Quantum Max Cut on a graph with 10 vertices and 18 edges, with weights

On 10 qubits, hᵢⱼ = (1 − SWAPᵢⱼ)/2 projects on a singlet. Bound the top eigenvalue λ of Σ w hᵢⱼ over the 18 edges:
w = 3 on 1–2, 1–8, 4–5, 5–8, 6–7, 6–8, 8–9, 9–10
w = 2 on 2–8, 4–8, 7–8, 8–10
w = 1 on 1–9, 2–3, 3–4, 3–7, 3–10, 5–6

Bounds are rounded outwards (lower ones down, upper ones up). Percentages come from the printed bounds, and the share of λ that the matching achieves is rounded down.

Any state's score bounds λ from below. A maximum cut, {1,3,5,6,9} | {2,4,7,8,10}, misses 1–9, 2–8, 4–8, 5–6, 7–8, 8–10, and scores 28/2 as a product state. Singlets on the matching 1–8, 2–3, 4–5, 6–7, 9–10 leave 1/4 on the other edges, and score 13 + 25/4 = 19.25.

From above, a star of d edges has Σh ≤ (d+1)/2, so the positive parts of 2⟨h⟩ − 1 form a fractional matching. Its dual, yᵢ + yⱼ ≥ w with y = 2 on {1,5,6,9} and 1 on {2,4,7,8,10} (0 elsewhere), gives λ ≤ (38 + 13)/2 = 25.5.

Squares of Hermitian operators are nonnegative, and expand by h² = h and {hᵢⱼ, hᵢₖ} = (hᵢⱼ + hᵢₖ − hⱼₖ)/2. Images are under the 8 symmetries generated by (4 7)(5 6) and (1 5)(2 4)(6 9)(7 10).
  (7 − 5h₁,₂ − 4h₁,₈ − 2h₁,₉)² = 49 − 30h₁,₂ − 26h₁,₈ − 15h₁,₉ − 10h₂,₈ − 5h₂,₉ − 4h₈,₉, weight 1, 4 images
  (5 − 2(h₂,₃ + h₃,₄ + h₃,₇ + h₃,₁₀))² = 25 − 10(h₂,₃ + h₃,₄ + h₃,₇ + h₃,₁₀) − 2(h₂,₄ + h₂,₇ + h₂,₁₀ + h₄,₇ + h₄,₁₀ + h₇,₁₀), weight 3
  (3 − 2(h₁,₂ + h₁,₈ + h₂,₈))² = 9 − 6(h₁,₂ + h₁,₈ + h₂,₈), weight 10, 4 images
The weighted sum is ≥ 0, with constant 4×49 + 3×25 + 4×10×9 = 631. Dropping non-edges, each coefficient of −h should reach 30w:
  1–2, 4–5, 6–7, 9–10: 30 + 10×6 = 90
  1–8, 5–8, 6–8, 8–9: 26 + 4 + 10×6 = 90
  1–9, 5–6: 2×15 = 30
  2–3, 3–4, 3–7, 3–10: 3×10 = 30
  2–8, 4–8, 7–8, 8–10: 10 + 10×6 = 70
So λ ≤ 631/30 < 21.0334.

Diagonalization certifies 20.17949 ≤ λ ≤ 20.17950. Measured from the lower end, the stars are 26% off and these squares 4.2%. At level k of a hierarchy, a semidefinite program finds the best sum of squares of degree-k polynomials in Paulis or swaps:
  Pauli level 1 (12 moments): λ ≤ 24.0876, 19% off
  swap level 1 (119 moments): λ ≤ 20.3859, 1.0% off
  Pauli level 2 (119 moments, 0.1 s): λ ≤ 20.1916, 0.060% off
  swap level 1 plus products of two edges (398 moments, 0.5 s): λ ≤ 20.17950, <0.001% off

Uncertified ⟨h⟩ at swap level 1 (in brackets, the top eigenstate), for one edge of each symmetry class: 0.84 (0.88) on 1–2, 0.56 (0.54) on 1–8, 0.24 (0.20) on 1–9, 0.57 (0.54) on 2–3, 0.09 (0.08) on 2–8.

Total spin 5 scores 0. For each lower total spin S, the top eigenvalue, and its bound from swap level 1 with ⟨hS²⟩ = S(S+1)⟨h⟩ imposed:
  S = 4, irrep [9,1], dimension 10 − 1 = 9: x/2 ≈ 11.346, where x³ − 36x² + 339x − 840 = 0; bound 11.347
  S = 3, irrep [8,2], dimension 45 − 10 = 35: 14.243; bound 14.593
  S = 2, irrep [7,3], dimension 120 − 45 = 75: 16.388; bound 17.707
  S = 1, irrep [6,4], dimension 210 − 120 = 90: 19.064; bound 19.758
  S = 0, irrep [5,5], dimension 252 − 210 = 42: 20.179; bound 20.377
Only S = 0 has a bound reaching λ.

By the printed squares alone, the matching achieves 19.25/21.0334 ≥ 91.5% of λ.